H₆⁵⁺ as a ladder, lowest π state: a lower bound from the local energy of a combination of Slater functions

An electron moves around these fixed nuclei, with positions (x, y, z) in bohr:
  1: charge 1 at (3.6, 1.8, 0)
  2: charge 1 at (3.6, −1.8, 0)
  3: charge 1 at (0, 1.8, 0)
  4: charge 1 at (0, −1.8, 0)
  5: charge 1 at (−3.6, 1.8, 0)
  6: charge 1 at (−3.6, −1.8, 0)
E is the lowest level that is odd in z. In atomic units, without the constant repulsion between the nuclei, H = −∇²/2 + V, where V is the sum over the nuclei of −(charge)/(distance from the nucleus). The lowest such state is χ = z times a positive function, as it has no nodes beyond those that its symmetry forces. Since ∇²χ = 0, ∇²(χf) = χΔf, where Δf = ∇²f + 2∇χ·∇f/χ.
A variational calculation with many Gaussians gives E ≈ −1.2410 (computed). The task is to prove a lower bound without a basis set.

Terms that are alike share a coefficient, and are written as sums:
  Σ is over all the nuclei
  Σ_A is over nuclei 1, 2, 5 and 6
  Σ_B is over nuclei 3 and 4
  Σ_K is over the pairs (1, 2) and (5, 6), 3.6 apart
  Σ_L is over the pairs (1, 3), (2, 4), (5, 3) and (6, 4), 3.6 apart
  Σ_M is over the pair (3, 4), 3.6 apart
  Σ_N is over the pairs (1, 4), (2, 3), (5, 4) and (6, 3), 5.1 apart
  Σ_T is over the triples (1, 2, 3), (2, 1, 4), (5, 6, 3) and (6, 5, 4)
  Σ_U is over the triples (1, 3, 4), (2, 4, 3), (5, 3, 4) and (6, 4, 3)
Inside a sum, a, b and d are the electron's distances from the first, second and third nucleus. So |∇a| = 1 and Δa = 4/a, and c = ∇a·∇b is the cosine of the angle between the directions to the two nuclei. Also r² = x² + y² + z².

For a positive function P, which may have cusps but no kink across a surface, the local energy of φ = χP is
  W = Hφ/φ = V − ΔP/(2P).
For any state ψ of this symmetry, integration by parts gives ⟨ψ|H − W|ψ⟩ = ∫|∇ψ − ψ∇φ/φ|²/2 ≥ 0, so E ≥ inf W (Barta's inequality). If P is a linear combination of fixed functions, W ≥ a given bound is one linear constraint on the coefficients for each point, so the best bound comes from linear programs, and needs no integrals. Only a few constraints are active. Adding a multiple of f to P changes W at the rate ((V − W)f − Δf/2)/P. The sum of these rates, weighted by the active constraints' Lagrange multipliers, is the rate at which the best bound starts to change, so it gives the coefficient's sign. The exception is an f that outgrows P far away, as a negative coefficient would then make P negative. Limits are for ε → 0⁺. Where W diverges, the constraint is that its leading coefficient is not negative, and the rates are those of that coefficient. The rates use the printed coefficients. Multipliers and optimized values are only computed. The multipliers add up to 1, apart from those where W diverges, and negligible ones are left out. “Proved” means that P > 0 and W ≥ the bound were verified for all configurations by interval arithmetic on boxes, with 1/r as a coordinate far away, and with each pole bounded through its coefficient. Proved bounds are rounded down, and the gaps and their percentages come from the bounds and E as printed.

Far away, W tends to −k²/2 if P falls off as exp(−kr), so the bound can only approach E if k ≤ √(−2E) ≈ 1.58. Start with equal orbitals on all the nuclei, P = Σ(exp(−1.3a)). At a nucleus, W has a pole with coefficient 2.6/P minus the charge. For one nucleus of each kind:
  nucleus 1: P ≈ 1.020, coefficient 1.549
  nucleus 3: P ≈ 1.031, coefficient 1.522
No pole is negative, and E ≥ −1.76 is proved, which leaves a gap of 0.52 to the computed E. W is lowest at (1.7, 0, 0), 2.5 from nuclei 3 and 4, which is constraint (1).

Each new term comes from a scan of simple ones, with exponents and constants sized from the variational calculation. Every candidate in turn is added, with all the coefficients roughly optimized, and is set aside if that fails or makes them very large. One of the rest is picked by how close its bound comes to the computed E, with a penalty for a long formula. The other candidates shown are sampled afterwards, favouring those that gain, but leaving out any that beat it or nearly tie. Pairs of the candidates shown are tried too, though some may be skipped. A pair is kept only if it looks clearly better than those tried that include the term picked and have no tiny coefficient. The search also tries dropping a term that it added earlier. These tries are reported only when they are adopted.

Round 1. About 120 candidates are tried for a term βf, including these:
  f = Σ_N((b² − a²) exp(−2b)), Δf = Σ_N((8a²/b − 16b − 4a² + 8ac + 4b²) exp(−2b)).
  f = Σ_N(exp(−0.65a − 0.65b)), Δf = Σ_N((−2.6/a − 2.6/b + 0.845(1 + c)) exp(−0.65a − 0.65b)).
  f = Σ_N((b² − a²) exp(−4b)), Δf = Σ_N((16a²/b − 32b − 16a² + 16ac + 16b²) exp(−4b)).
  f = Σ_M(exp(−0.65a − 0.65b)), Δf = Σ_M((−2.6/a − 2.6/b + 0.845(1 + c)) exp(−0.65a − 0.65b)).
  f = Σ_A(a³ exp(−1.3a)), Δf = Σ_A((18a − 13a² + 1.69a³) exp(−1.3a)). It outgrows P far away, so β ≥ 0.
  f = Σ_N((a + b) exp(−0.65a − 0.65b)), Δf = Σ_N((4/a − 2.6(a + b)/a + 4/b − 2.6(a + b)/b − 2.6(1 + c) + 0.845(1 + c)(a + b)) exp(−0.65a − 0.65b)). It outgrows P far away, so β ≥ 0.
  f = Σ_A(exp(−1.3a)), Δf = Σ_A((1.69 − 5.2/a) exp(−1.3a)).
With all the coefficients optimized again:
  f | rate at (1) | best β | bound
  Σ_N((b² − a²) exp(−2b)) | 3.4 | 0.010 | −1.72
  Σ_N(exp(−0.65a − 0.65b)) | 0.42 | 12 | −1.35
  Σ_N((b² − a²) exp(−4b)) | 0.11 | no gain (meaning under about 1% of what is left to gain)
  Σ_M(exp(−0.65a − 0.65b)) | 0.13 | 6.2 | −1.62
  Σ_A(a³ exp(−1.3a)) | 0.98 | 0.080 | −1.72
  Σ_N((a + b) exp(−0.65a − 0.65b)) | 1.4 | 3.9 | −1.46
  Σ_A(exp(−1.3a)) | −0.017 | −0.36 | −1.75
Keep Σ_N(exp(−0.65a − 0.65b)), so that P = Σ(exp(−1.3a)) + β Σ_N(exp(−0.65a − 0.65b)).
With β = 12, E ≥ −1.35 is proved, which leaves a gap of 0.11.
At the optimum, the active constraints are:
  (1) (1.6, 3.2, 0), 2.1 from nucleus 3: multiplier 0.59
  (2) (0, 0, 1.5), 2.3 from nuclei 3 and 4: multiplier 0.41

Round 2. About 120 candidates are tried for a term γf, including these:
  f = Σ_T((a + b + d) exp(−0.44a − 0.44b − 0.44d)).
  f = Σ_U(exp(−0.44a − 0.44b − 0.44d)).
  f = Σ_T(abd exp(−0.44a − 0.44b − 0.44d)).
  f = Σ_N(a² exp(−1.3b)), Δf = Σ_N((10 − 5.2a²/b + 1.69a² − 5.2ac) exp(−1.3b)). It outgrows P far away, so γ ≥ 0.
One more from the sample is left out, because its weighted sum of rates is unreliable.
With all the coefficients optimized again:
  f | rates at (1), (2) | weighted sum | best γ | bound
  Σ_T((a + b + d) exp(−0.44a − 0.44b − 0.44d)) | 0.058, −0.051 | 0.013 | no gain
  Σ_U(exp(−0.44a − 0.44b − 0.44d)) | 0.0041, 0.018 | 0.0098 | 7.7 | −1.315
  Σ_T(abd exp(−0.44a − 0.44b − 0.44d)) | −0.051, −0.30 | −0.15 | no gain
  Σ_N(a² exp(−1.3b)) | 4.9, −2.3 | 1.9 | 0.082 | −1.338
Keep Σ_U(exp(−0.44a − 0.44b − 0.44d)), so that P = Σ(exp(−1.3a)) + β Σ_N(exp(−0.65a − 0.65b)) + γ Σ_U(exp(−0.44a − 0.44b − 0.44d)).
With γ = 8 and β = 3, E ≥ −1.317 is proved, which leaves a gap of 0.076.

Round 3. About 120 candidates are tried for a term δf, including these:
  f = Σ_K(exp(−0.65a − 0.65b)/(a + b)), Δf = Σ_K((−2.6/(a(a + b)) − 2.6/(b(a + b)) + 0.845(1 + c)/(a + b) − 4/(a(a + b)²) − 4/(b(a + b)²) + 2.6(1 + c)/(a + b)² + 4(1 + c)/(a + b)³) exp(−0.65a − 0.65b)).
  f = Σ_N(exp(−0.65a − 1.3b)), Δf = Σ_N((−2.6/a − 5.2/b + 0.4225(5 + 4c)) exp(−0.65a − 1.3b)).
  f = Σ_M((a² − b²) exp(−2a) + (b² − a²) exp(−2b)), Δf = Σ_M((−16a + 8b²/a + 4a² − 4b² + 8bc) exp(−2a) + (8a²/b − 16b − 4a² + 8ac + 4b²) exp(−2b)).
  f = Σ_M(exp(−1.3a − 0.65b) + exp(−0.65a − 1.3b)), Δf = Σ_M((−5.2/a − 2.6/b + 0.4225(5 + 4c)) exp(−1.3a − 0.65b) + (−2.6/a − 5.2/b + 0.4225(5 + 4c)) exp(−0.65a − 1.3b)).
  f = Σ_B(exp(−1.3a)), Δf = Σ_B((1.69 − 5.2/a) exp(−1.3a)).
With all the coefficients optimized again:
  f | best δ | bound
  Σ_K(exp(−0.65a − 0.65b)/(a + b)) | 3.2 | −1.312
  Σ_N(exp(−0.65a − 1.3b)) | −9.1 | −1.287
  Σ_M((a² − b²) exp(−2a) + (b² − a²) exp(−2b)) | 0.035 | −1.309
  Σ_M(exp(−1.3a − 0.65b) + exp(−0.65a − 1.3b)) | −3.8 | −1.300
  Σ_B(exp(−1.3a)) | 2.8 | −1.310
Keep Σ_N(exp(−0.65a − 1.3b)), so that P = Σ(exp(−1.3a)) + β Σ_N(exp(−0.65a − 0.65b)) + γ Σ_U(exp(−0.44a − 0.44b − 0.44d)) + δ Σ_N(exp(−0.65a − 1.3b)).
With δ = −9, γ = 6.5 and β = 3.6, E ≥ −1.288 is proved, which leaves a gap of 0.047.
At the optimum, the active constraints are:
  (1) (0, 2, 2.7), 2.7 from nucleus 3: multiplier 0.79
  (2) (3.6, 0, 0), 1.8 from nuclei 1 and 2: multiplier 0.12
  (3) (0.9, 1.3, 0), 1.0 from nucleus 3: multiplier 0.09

Round 4. So far k = 1.3. Try other values in P = Σ(exp(−ka)) + β Σ_N(exp(−0.5ka − 0.5kb)) + γ Σ_U(exp(−ka/3 − kb/3 − kd/3)) + δ Σ_N(exp(−0.5ka − kb)), with k/3 rounded up to two digits, optimizing the coefficients for each:
  k = 1.1: −1.315
  k = 1.2: −1.296
  k = 1.3: −1.287
  k = 1.4: −1.332
  k = 1.5: −1.412
So k stays at 1.3.

Round 5. About 120 candidates are tried for a term ηf, including these:
  f = Σ_L(exp(−1.3a − 0.65b)), Δf = Σ_L((−5.2/a − 2.6/b + 0.4225(5 + 4c)) exp(−1.3a − 0.65b)).
  f = Σ_N((a − b)² exp(−0.65a − 0.65b)), Δf = Σ_N((8(a − b)/a − 2.6(a − b)²/a − 8(a − b)/b − 2.6(a − b)²/b + 4(1 − c) + 0.845(1 + c)(a − b)²) exp(−0.65a − 0.65b)).
  f = Σ_K(exp(−0.26a − 1.04b) + exp(−1.04a − 0.26b)), Δf = Σ_K((−1.04/a − 4.16/b + 0.0676(17 + 8c)) exp(−0.26a − 1.04b) + (−4.16/a − 1.04/b + 0.0676(17 + 8c)) exp(−1.04a − 0.26b)).
  f = Σ_M(ab exp(−a − b)), Δf = Σ_M((4a/b + 4b/a − 6a − 6b + 2c + 2ab − 2ac − 2bc + 2abc) exp(−a − b)).
  f = Σ_B(a exp(−2a)), Δf = Σ_B((4/a − 12 + 4a) exp(−2a)).
  f = Σ_K((a − b)² exp(−0.65a − 0.65b)), Δf = Σ_K((8(a − b)/a − 2.6(a − b)²/a − 8(a − b)/b − 2.6(a − b)²/b + 4(1 − c) + 0.845(1 + c)(a − b)²) exp(−0.65a − 0.65b)).
With all the coefficients optimized again:
  f | rates at (1), (2), (3) | weighted sum | best η | bound
  Σ_L(exp(−1.3a − 0.65b)) | −0.0035, −0.0070, 0.0089 | −0.0028 | −0.37 | −1.286
  Σ_N((a − b)² exp(−0.65a − 0.65b)) | 0.023, 0.061, 0.44 | 0.065 | 0.36 | −1.278
  Σ_K(exp(−0.26a − 1.04b) + exp(−1.04a − 0.26b)) | −0.010, 0.20, −0.027 | 0.014 | 0.16 | −1.287
  Σ_M(ab exp(−a − b)) | −0.00040, −0.0068, −0.011 | −0.0021 | −0.55 | −1.287
  Σ_B(a exp(−2a)) | −0.0113, −0.00599, 0.114 | 0.00061 | no gain
  Σ_K((a − b)² exp(−0.65a − 0.65b)) | −0.0099, −0.73, −0.024 | −0.098 | −0.35 | −1.274
Keep Σ_K((a − b)² exp(−0.65a − 0.65b)), so that P = Σ(exp(−1.3a)) + β Σ_N(exp(−0.65a − 0.65b)) + γ Σ_U(exp(−0.44a − 0.44b − 0.44d)) + δ Σ_N(exp(−0.65a − 1.3b)) + η Σ_K((a − b)² exp(−0.65a − 0.65b)).
With η = −0.4, δ = −9.9, γ = 9.4 and β = 0.4, E ≥ −1.275 is proved, which leaves a gap of 0.034.

Round 6. The term Σ_N(exp(−0.65a − 0.65b)) now adds little, as the others alone can reach −1.274.
Drop it, so that P = Σ(exp(−1.3a)) + γ Σ_U(exp(−0.44a − 0.44b − 0.44d)) + δ Σ_N(exp(−0.65a − 1.3b)) + η Σ_K((a − b)² exp(−0.65a − 0.65b)).
With η = −0.35, δ = −10 and γ = 10.1, E ≥ −1.275 is proved, which leaves a gap of 0.034.
At the optimum, the active constraints are:
  (1) (0, 2, 3), 3.0 from nucleus 3: multiplier 0.48
  (2) (2.6, 1.5, 2.1), 2.3 from nucleus 1: multiplier 0.46
  (3) (2.3, 0, 0), 2.2 from nuclei 1 and 2: multiplier 0.03
  (4) (0, 1.3, 0), 0.50 from nucleus 3: multiplier 0.03

Round 7. About 120 candidates are tried for a term βf, including these:
  f = Σ_M((a − b)² exp(−0.65a − 0.65b)), Δf = Σ_M((8(a − b)/a − 2.6(a − b)²/a − 8(a − b)/b − 2.6(a − b)²/b + 4(1 − c) + 0.845(1 + c)(a − b)²) exp(−0.65a − 0.65b)).
  f = exp(−2√(5 + r²)), Δf = (4r²/(5 + r²) + 2r²/((5 + r²)√(5 + r²)) − 10/√(5 + r²)) exp(−2√(5 + r²)).
  f = Σ_B(exp(−1.3a)).
  f = Σ_L(exp(−0.65a − 1.3b)), Δf = Σ_L((−2.6/a − 5.2/b + 0.4225(5 + 4c)) exp(−0.65a − 1.3b)).
  f = Σ_L(ab exp(−0.65a − 0.65b)), Δf = Σ_L((4a/b + 4b/a − 1.3a(3 + c) − 1.3b(3 + c) + 2c + 0.845ab(1 + c)) exp(−0.65a − 0.65b)). It outgrows P far away, so β ≥ 0.
  f = Σ_M(b exp(−1.3a) + a exp(−1.3b)), Δf = Σ_M((4/b − 5.2b/a + 1.69b − 2.6c) exp(−1.3a) + (4/a − 5.2a/b + 1.69a − 2.6c) exp(−1.3b)). It outgrows P far away, so β ≥ 0.
With all the coefficients optimized again:
  f | rates at (1), (2), (3), (4) | weighted sum | best β | bound
  Σ_M((a − b)² exp(−0.65a − 0.65b)) | 0.0074, −0.016, −0.047, 1.4 | 0.037 | 0.10 | −1.272
  exp(−2√(5 + r²)) | −0.00067, −0.00057, −0.00060, −0.0028 | −0.00069 | −17 | −1.266
  Σ_B(exp(−1.3a)) | −0.0047, −0.021, −0.037, 0.85 | 0.012 | no gain
  Σ_L(exp(−0.65a − 1.3b)) | −0.00691, −0.00338, −0.00520, 0.164 | −0.00011 | no gain
  Σ_L(ab exp(−0.65a − 0.65b)) | 0.28, 0.15, −0.17, −1.3 | 0.16 | 0.022 | −1.272
  Σ_M(b exp(−1.3a) + a exp(−1.3b)) | 0.052, −0.064, −0.13, 1.9 | 0.049 | 0.022 | −1.274
Keep exp(−2√(5 + r²)), so that P = Σ(exp(−1.3a)) + γ Σ_U(exp(−0.44a − 0.44b − 0.44d)) + δ Σ_N(exp(−0.65a − 1.3b)) + η Σ_K((a − b)² exp(−0.65a − 0.65b)) + β exp(−2√(5 + r²)).
With β = −17, η = −0.37, δ = −10.5 and γ = 11.4, E ≥ −1.267 is proved, which leaves a gap of 0.026.

In all, P = Σ(exp(−1.3a)) + 11.4 Σ_U(exp(−0.44a − 0.44b − 0.44d)) − 10.5 Σ_N(exp(−0.65a − 1.3b)) − 0.37 Σ_K((a − b)² exp(−0.65a − 0.65b)) − 17 exp(−2√(5 + r²))
gives E ≥ −1.267. The gap is 2.1% of the binding energy, −E.